Choosing moments to bound the energy of the anion of [4]radialene in the Pariser–Parr–Pople model

The neutral parent is C₈H₈, with the SMILES C=C1C(=C)C(=C)C1=C. Its eight carbons, numbered in that order, have one π orbital each, and the eight bonds are 1–2–3–4, 5–6, 7–8, 2–7, 3–5 and 5–7. The Hamiltonian is H = −Σ tᵢⱼhᵢⱼ + U Σ nᵢ↑nᵢ↓ + Σ Vᵢⱼ(nᵢ − 1)(nⱼ − 1), where hᵢⱼ = Σσ (c†ᵢσ cⱼσ + h.c.) hops along a bond. The hopping tᵢⱼ is 2.2 eV on 2–3, 2–7, 3–5 and 5–7, and 2.6 eV on the other bonds, with U = 11.13 eV. The geometry is idealized as flat, with bonds of 1.4 Å, regular rings and radial bonds from the rings. The last sum has each pair of atoms once. At r Å apart, Vᵢⱼ is the Mataga–Nishimoto form U/(1 + Ur/14.4) rounded to 0.01 eV, which at the shortest distances gives 5.35 eV at 1.40 Å, 4.40 eV at 1.98 Å and 3.71 eV at 2.59 Å.

E₀ is the lowest energy of this finite lattice model with nine π electrons. Which of nine families of constraints raise a lower bound on it most?

Bounds are rounded outwards (lower ones down, upper ones up), and in the table of candidates, shares between 1.5% and 2% are rounded down. Unless stated otherwise, gaps and percentages come from the printed numbers.

The Hückel levels are ±5.606, ±2.600 (twice) and ±1.206 eV, so nine free electrons leave an open shell, with one in the orbital at 1.206 eV, at a total of −22.82 eV. With the interaction, the best determinant found gives E₀ ≤ −3.403 eV, and a Lanczos vector of spin 1/2 over 3920 determinants gives E₀ ≤ −5.144 eV. Their difference, 1.741 eV, serves as the correlation energy.

A ground state chosen with total Sᶻ = ½ makes the matrix ⟨A†B⟩ positive semidefinite for A, B in any list of operators, and has ⟨A†(Σnᵢ − 9)⟩ = ⟨A†(Sᶻ − ½)⟩ = 0, so the least ⟨H⟩ under these conditions is a lower bound. The first list has 1, cᵢσ, nᵢ, nᵢ↑nᵢ↓, cᵢ↑cᵢ↓, the spins Sᵢ and their adjoints. Averaging over the eight permutations of the atoms that preserve H leaves 85 unknown moments, and the bound is −12.537 eV. No state has the optimal moments found. They make atom 2 empty, single and double with probabilities p₀ = 0.000, p₁ = 0.904 and p₂ = 0.096, for which Cauchy–Schwarz limits √(⟨h₁₂⟩² + ⟨h₂₃⟩² + ⟨h₂₇⟩²) to √(8p₁)(√p₀ + √p₂) = 0.83, yet they have √(1.577² + 0.724² + 0.724²) = 1.88.

At atom 2 the equations of motion are
  [c₂↑, H] = −2.6c₁↑ − 2.2c₃↑ − 2.2c₇↑ + 11.13n₂↓c₂↑ + φc₂↑,
  [n₂↓c₂↑, H] = 11.13n₂↓c₂↑ + φn₂↓c₂↑ − 2.6(n₂↓c₁↑ − S⁻₂c₁↓ + c†₁↓c₂↑c₂↓) − 2.2(n₂↓c₃↑ − S⁻₂c₃↓ + c†₃↓c₂↑c₂↓) − 2.2(n₂↓c₇↑ − S⁻₂c₇↓ + c†₇↓c₂↑c₂↓),
where φ = 5.35(n₁ − 1) + 5.35(n₃ − 1) + 5.35(n₇ − 1) + 4.4(n₅ − 1) + … is the potential of the other atoms.
They suggest some of these nine candidates, each taken together with adjoints, spin-rotated images and i ↔ j:
- Hubbard operators: nᵢ↓cᵢ↑ on the 8 atoms
- bond hops: c†ᵢσ cⱼσ′ on the 8 bonds
- spin-dressed electrons: Sᶻᵢcⱼ↑ + S⁻ᵢcⱼ↓ on the 8 bonds
- charge-dressed electrons: nᵢcⱼ↑ on the 8 bonds
- spin twists: Sᵢ×Sⱼ on the 8 bonds
- assisted hops: Σσ (nᵢ,−σ − ½)c†ᵢσ cⱼσ on the 8 bonds
- distant spin dressings: Sᶻᵢcₖ↑ + S⁻ᵢcₖ↓ on the 10 pairs i, k two bonds apart
- distant pair dressings: c†ₖ↓cᵢ↑cᵢ↓ on the 10 pairs i, k two bonds apart
- two-site density matrices: ρ ⪰ 0 on the 8 bonds

Each round tries every candidate left. The table gives the share of the remaining gap that it closes, and the best is kept. A row ends when its family is kept. We stop after six rounds. Figures for sets whose bounds aren't printed use unrounded values.

candidate | round 1 | round 2 | round 3 | round 4 | round 5 | round 6
Hubbard operators | 64% | 27%
bond hops | 72%
spin-dressed electrons | 0.1% | 23% | 30%
charge-dressed electrons | 41% | 13% | 29% | 43%
spin twists | 0% | 1% | 1.8% | 0.5% | 0.3% | 1%
assisted hops | 48% | 18% | 16% | 17% | 10% | 11%
distant spin dressings | <0.1% | 3% | 14% | 10% | 11%
distant pair dressings | 1% | 0% | 4% | 3% | 3% | 4%
two-site density matrices | 50% | 6% | 13% | 14% | 7% | 6%

round | added | moments | largest block | seconds for the kept set | E₀ ≥ | gap/correlation energy
1 | bond hops | 196 | 14 | 0.3 | −7.200 | 118%
2 | Hubbard operators | 224 | 14 | 0.3 | −6.638 | 86%
3 | spin-dressed electrons | 306 | 14 | 0.5 | −6.191 | 60%
4 | charge-dressed electrons | 429 | 14 | 1.2 | −5.740 | 34%
5 | distant spin dressings | 647 | 17 | 3.8 | −5.675 | 30%
6 | assisted hops | 747 | 22 | 3.7 | −5.618 | 27%

The spin-dressed electrons work together with the bond hops: they raise the bound by 0.004 eV in round 1, but by 0.466 eV in round 2. Once the bond hops are in, the gain from Hubbard operators falls from 4.732 eV to 0.562 eV. Leaving one family out of the final set multiplies its gap by 1.64 (bond hops), 1.55 (Hubbard operators), 1.49 (spin-dressed electrons), 1.60 (charge-dressed electrons), 1.13 (distant spin dressings) and 1.12 (assisted hops).

Here are some uncertified moments of the optima found, beside the symmetry-averaged trial state's. Some spin correlations are left out.

moment | round 1 | round 2 | round 6 | trial state
⟨n₁⟩ | 1.176 | 1.165 | 1.175 | 1.184
⟨n₂⟩ | 1.074 | 1.085 | 1.075 | 1.066
⟨n₁↑n₁↓⟩ | 0.221 | 0.212 | 0.233 | 0.245
⟨n₂↑n₂↓⟩ | 0.193 | 0.215 | 0.223 | 0.221
⟨h₁₂⟩ | 1.329 | 1.369 | 1.397 | 1.436
⟨h₂₃⟩ | 0.889 | 0.772 | 0.729 | 0.687
⟨S₁·S₂⟩ | – | – | −0.325 | −0.340
⟨S₂·S₃⟩ | – | – | −0.074 | −0.063

The mean occupations per one-electron orbital, each rounded on its own, are:

level | round 1 | round 2 | round 6 | trial state
−5.606 | 1.897 | 1.987 | 1.966 | 1.967
−2.600 | 1.996 | 1.924 | 1.926 | 1.906
−1.206 | 1.954 | 1.823 | 1.826 | 1.887
1.206 | 1.016 | 0.915 | 1.006 | 1.021
2.600 | 0.047 | 0.198 | 0.147 | 0.126
5.606 | 0.047 | 0.032 | 0.056 | 0.060

With the multipliers checked in interval arithmetic, the families kept give −5.618 ≤ E₀ ≤ −5.144 eV.